Periodic minorants for the fluxonium potential φ² − 2 cos φ + cos 2φ

A Josephson junction shunted by an inductor, at zero flux, has H = 4n² + V in units of its charging energy, with V = φ² − 2 cos φ + cos 2φ. Here n = −i d/dφ, and φ runs over the whole line. Bound the two lowest levels, E₀ and E₁.

Bounds, including those on π² and E₁ − E₀, are rounded outwards (lower ones down, upper ones up). Gaps come from the printed numbers.

Replacing the cosines by −3 leaves an oscillator of frequency 4, so E₀ ≥ −1.00 and E₁ ≥ 3.00. To do better, take a whole number M, put z = cos(φ/M), and keep the first J of the positive terms in φ² = M²[2(1 − z) + (1/3)(1 − z)² + (4/45)(1 − z)³ + …], for |φ| ≤ πM. Neumann cuts at ±πM only lower the levels, so in each parity the lesser of the inner level and the least V outside is a lower bound. With M = 2, V > 36.2 outside, as π² > 9.8, and J = 1 gives V ≥ 8z⁴ − 12z² − 8z + 11 inside. The inner problem's lowest even and odd states ψ have the sign of a factor G, so μₜ = ∫zᵗGψ dφ are moments of a positive measure (Handy and Bessis). Write (H − E)Gh(z) = GR, with primes for d/dz. Then ∫GRψ dφ = 0 is their recursion.
For E₀, with G = 1 and μ₀ = 1:
  R = (z² − 1)h″ + zh′ + (8z⁴ − 12z² − 8z + 11 − E)h
  8μₜ₊₄ − 12μₜ₊₂ − 8μₜ₊₁ + [(t² + 11) − E]μₜ − t(t − 1)μₜ₋₂ = 0
  μ₄ = −1.375 + 0.125E + μ₁ + 1.5μ₂
  μ₅ = −1.5μ₁ + 0.125Eμ₁ + μ₂ + 1.5μ₃
  μ₆ = (−29 + 3E + 24μ₁ + 6μ₂ + 2Eμ₂ + 16μ₃)/16
At E = 0.6,
  h = −z⁴ + 30z³ + 60z² + 10z + 12.8
  h′ = −4z³ + 90z² + 120z + 10
  h″ = −12z² + 180z + 120
  R = −8z⁸ + 240z⁷ + 492z⁶ − 272z⁵ − 884z⁴ − 18z³ + 642.4z² − 168.4z + 13.12
R is positive for −1 < z < 1, with minimum 0.15 at z ≈ 0.878. As h > 0 too, the local energy E + R/h exceeds E, and E₀ > 0.6 (Barta).
For E₁, with G = sin(φ/4) and μ₀ = 1:
  R = (z² − 1)h″ + (2z + 1)h′ + (8z⁴ − 12z² − 8z + 11.25 − E)h
  8μₜ₊₄ − 12μₜ₊₂ − 8μₜ₊₁ + [0.25(4t² + 4t + 45) − E]μₜ + tμₜ₋₁ − t(t − 1)μₜ₋₂ = 0
  μ₄ = (−45 + 4E + 32μ₁ + 48μ₂)/32
  μ₅ = (−4 − 53μ₁ + 4Eμ₁ + 32μ₂ + 48μ₃)/32
  μ₆ = (−119 + 12E + 80μ₁ + 6μ₂ + 8Eμ₂ + 64μ₃)/64
At E = 4.9,
  h = z⁴ + 3z³ + 3z² + 1.6z + 0.8
  h′ = 4z³ + 9z² + 6z + 1.6
  h″ = 12z² + 18z + 6
  R = 8z⁸ + 24z⁷ + 12z⁶ − 31.2z⁵ − 27.25z⁴ + 15.85z³ + 11.65z² − 5.04z + 0.68
R is positive for −1 < z < 1, with minimum 0.21 at z ≈ 0.183. Also h > 0, so E₁ > 4.9.

The table has the best bounds found for other M and J too, each with an exactly checked h. Diagonalization guides the choice of M, E and the highest moment, and the times leave out the lower orders run first. The gap is from E₀'s lower bound to its best upper bound, which is given below, relative to E₁ − E₀ ≈ 4.54.

M | J | highest moment in either parity | E₀ ≥ | E₁ ≥ | gap | seconds
2 | 1 | 16 | 0.847 | 5.21 | 0.011 | 0.2
2 | 2 | 16 | 0.8889 | 5.397 | 0.0013 | 0.3
3 | 1 | 20 | 0.873 | 5.338 | 0.0048 | 0.4
3 | 3 | 32 | 0.89461 | 5.43165 | 2.8×10⁻⁵ | 1
4 | 4 | 40 | 0.8947355 | 5.432571 | 5.4×10⁻⁷ | 2
5 | 8 | 40 | 0.894737896 | 5.43258862 | 1.4×10⁻⁸ | 3

For M = 3 and J = 3 the potential is 32z⁶ − 48z⁴ − 8.8z³ + 23.4z² − 20.4z + 20.8. Moments up to z⁸, z¹², z¹⁶, z²⁰, z²⁴ and z³² give E₀ ≥ 0.52, 0.78, 0.8930, 0.89452, 0.89461 and 0.89461.

From above, a Gaussian of variance v, and φ times it, have the energies
  1/v + v − 2 exp(−0.5v) + exp(−2v)
  3/v + 3v − 2(1 − v) exp(−0.5v) + (1 − 4v) exp(−2v)

oscillator states of each parity | v | E₀ ≤ | E₁ ≤
1 | 1 | 0.923 | 5.60
4 | 0.7 | 0.894753 | 5.432673
12 | 0.5 | 0.894737960 | 5.43258932
45 | 0.4 | 0.894737960 | 5.43258932

So the best bounds put the transition energy E₁ − E₀ in [4.537850660, 4.537851424].